Which solvable potential comes closest to a Coulomb centre inside an attractive shell in five dimensions?

In the continuum in five dimensions, H = −½∇² + V(r) in atomic units, with V(r) = −1/r − 0.1e^(−(r − 3)²). With n radial nodes, bound the levels (n = 0, ℓ = 0), (n = 1, ℓ = 0), (n = 0, ℓ = 2) and (n = 2, ℓ = 0) by pointwise comparison with solvable potentials. Errors, in brackets, are relative to the binding energy.

Bounds are rounded outwards (lower ones down, upper ones up). Errors and the gap come from the printed numbers.

Let U be V plus the centrifugal term. If U − W ≥ c everywhere, min–max puts each level above c plus W's level, and U − W ≤ c puts it below. Each c is proved in interval arithmetic, for rounded parameters. Only some of the forms tried are listed. On each side the last is the best, leaving aside any that barely improves on a simpler one. Errors are measured from the middle of the node count's interval.

For n = 0, ℓ = 0, U = −1/r − 0.1e^(−(r − 3)²) + 1/r², and a validated node count gives −0.1587 < E < −0.1586.
- The Coulomb form, W = ½[s(s − 1)/r² − b/r], has the level ½[−b²/(2n + 2s)²]. With s = 2 and b = 2.53: W = 1/r² − 1.265/r and U − W ≥ −0.0137, tightest at r ≈ 3.1. Adding ½[−(2.53/4)²] ≈ −0.2000 gives E ≥ −0.214 (35%).
- The Pöschl–Teller form, W = ½[α²s(s − 1)/sinh²(αr) − α²b(b + 1) sech²(αr)], has the level ½[−α²(b − s − 2n)²] if b > s + 2n. With α = 0.28, s = 1.7 and b = 3.27: W = 0.046648/sinh²(0.28r) − 0.54734568 sech²(0.28r) and U − W ≥ −0.0877, tightest at r ≈ 3.2 and 8.1. Adding ½[−(0.28·1.57)²] ≈ −0.0966 gives E ≥ −0.185 (17%).
- From below, the search found no gain from moving s away from 2 in the Coulomb form.
- Coulomb, with s = 2 and b = 2: W = 1/r² − 1/r and U − W ≤ 0, tightest at r = 0 and ∞. Adding ½[−(2/4)²] ≈ −0.1250 gives E ≤ −0.125 (21%).
- Kratzer, with s = 2.33 and b = 2.95: W = 1.54945/r² − 1.475/r and U − W ≤ 0.0714, tightest at r ≈ 1.7 and 4.9. Adding ½[−(2.95/4.66)²] ≈ −0.20037 gives E ≤ −0.128 (19%).
- Pöschl–Teller, with α = 0.26, s = 2.03 and b = 4: W = 0.07067242/sinh²(0.26r) − 0.676 sech²(0.26r) and U − W ≤ 0.0012, tightest at r ≈ 2.2, 4.3 and ∞. Adding ½[−(0.26·1.97)²] ≈ −0.13117 gives E ≤ −0.129 (19%).
The gap is 35%. This is how far the two best curves lie from U:
r | 1.4 | 2.4 | 3.9 | 5.9 | 8.7
probability inside r | 2% | 15% | 51% | 85% | 98%
Pöschl–Teller, below | 0.0586 | 0.0450 | 0.0250 | 0.0144 | 0.0010
Pöschl–Teller, above | 0.1297 | 0.0051 | 0.0078 | 0.0416 | 0.0774

For n = 1, ℓ = 0, U = −1/r − 0.1e^(−(r − 3)²) + 1/r², and a validated node count gives −0.06101 < E < −0.06100.
- Pöschl–Teller, with α = 0.2, s = 1.59 and b = 4.16: W = 0.018762/sinh²(0.2r) − 0.429312 sech²(0.2r) and U − W ≥ −0.06325, tightest at r ≈ 3.0 and 12. Adding ½[−(0.2·0.57)²] ≈ −0.00650 gives E ≥ −0.0698 (14%).
- The oscillator form, W = ½[s(s − 1)/r² + b²r²], has the level ½[b(4n + 2s + 1)]. With s = 2 and b = 0.0109: W = 1/r² + 0.000059405r² and U − W ≤ −0.07374, tightest at r ≈ 20. Adding ½[0.0109·9] ≈ 0.04905 gives E ≤ −0.0246 (60%).
- Pöschl–Teller, with α = 0.053, s = 2 and b = 8.64: W = 0.002809/sinh²(0.053r) − 0.1169802432 sech²(0.053r) and U − W ≤ 0.00003, tightest at r ≈ 15 and ∞. Adding ½[−(0.053·4.64)²] ≈ −0.03024 gives E ≤ −0.0302 (50%).
- Coulomb, with s = 2 and b = 2: W = 1/r² − 1/r and U − W ≤ 0, tightest at r = 0 and ∞. Adding ½[−(2/6)²] ≈ −0.05556 gives E ≤ −0.0555 (9.0%).

For n = 0, ℓ = 2, U = −1/r − 0.1e^(−(r − 3)²) + 6/r², and a validated node count gives −0.0312794 < E < −0.0312793.
- Kratzer, with s = 3.52 and b = 1.62: W = 4.4352/r² − 0.81/r and U − W ≥ −0.005803, tightest at r ≈ 3.4 and 16. Adding ½[−(1.62/7.04)²] ≈ −0.026476 gives E ≥ −0.03228 (3.2%).
- Pöschl–Teller, with α = 0.063, s = 2.69 and b = 4.65: W = 0.00902173545/sinh²(0.063r) − 0.05213777625 sech²(0.063r) and U − W ≥ −0.024082, tightest at r ≈ 10 and 21. Adding ½[−(0.063·1.96)²] ≈ −0.007624 gives E ≥ −0.03171 (1.4%).
- Oscillator, with s = 4 and b = 0.0111: W = 6/r² + 0.000061605r² and U − W ≤ −0.07464, tightest at r ≈ 20. Adding ½[0.0111·9] ≈ 0.04995 gives E ≤ −0.0246 (21%).
- Pöschl–Teller, with α = 0.045, s = 4 and b = 9.16: W = 0.01215/sinh²(0.045r) − 0.09422892 sech²(0.045r) and U − W ≤ 0.00002, tightest at r ≈ 18 and ∞. Adding ½[−(0.045·5.16)²] ≈ −0.02696 gives E ≤ −0.0269 (14%).
- Coulomb, with s = 4 and b = 2: W = 6/r² − 1/r and U − W ≤ 0, tightest at r = ∞. Adding ½[−(2/8)²] ≈ −0.0312500 gives E ≤ −0.031250 (0.094%).

For n = 2, ℓ = 0, U = −1/r − 0.1e^(−(r − 3)²) + 1/r², and a validated node count gives −0.03322 < E < −0.03321.
- Kratzer, with s = 1.52 and b = 2.24: W = 0.3952/r² − 1.12/r and U − W ≥ 0, tightest at r ≈ 3.2 and ∞. Adding ½[−(2.24/7.04)²] ≈ −0.05062 gives E ≥ −0.0507 (53%).
- Pöschl–Teller, with α = 0.14, s = 1.52 and b = 5.79: W = 0.00774592/sinh²(0.14r) − 0.38527818 sech²(0.14r) and U − W ≥ −0.04284, tightest at r ≈ 2.8 and 18. Adding ½[−(0.14·0.27)²] ≈ −0.00071 gives E ≥ −0.0436 (31%).
- The Eckart form, W = ½[s(s − 1)α²/sinh²(αr) − bα coth(αr)], has the level ½[−b²/(2n + 2s)² − α²(n + s)²] if b > 2α(n + s)². With α = 0.054, s = 2 and b = 2.9: W = 0.002916/sinh²(0.054r) − 0.0783 coth(0.054r) and U − W ≥ 0.04949, tightest at r ≈ 3.2 and 20. Adding ½[−(2.9/8)² − 0.216²] ≈ −0.08903 gives E ≥ −0.0396 (19%).
- Oscillator, with s = 2 and b = 0.00373: W = 1/r² + 0.00000695645r² and U − W ≤ −0.03607, tightest at r ≈ 42. Adding ½[0.00373·13] ≈ 0.02425 gives E ≤ −0.0118 (64%).
- Pöschl–Teller, with α = 0.026, s = 2 and b = 12.6: W = 0.000676/sinh²(0.026r) − 0.05791968 sech²(0.026r) and U − W ≤ 0.00012, tightest at r ≈ 30 and ∞. Adding ½[−(0.026·6.6)²] ≈ −0.01472 gives E ≤ −0.0146 (56%).
- Coulomb, with s = 2 and b = 2: W = 1/r² − 1/r and U − W ≤ 0, tightest at r = 0 and ∞. Adding ½[−(2/8)²] ≈ −0.03125 gives E ≤ −0.0312 (6.1%).

By these comparisons, the step from (n = 2, ℓ = 0) up to (n = 0, ℓ = 2) is between −0.0006 and 0.0084, which leaves their order open.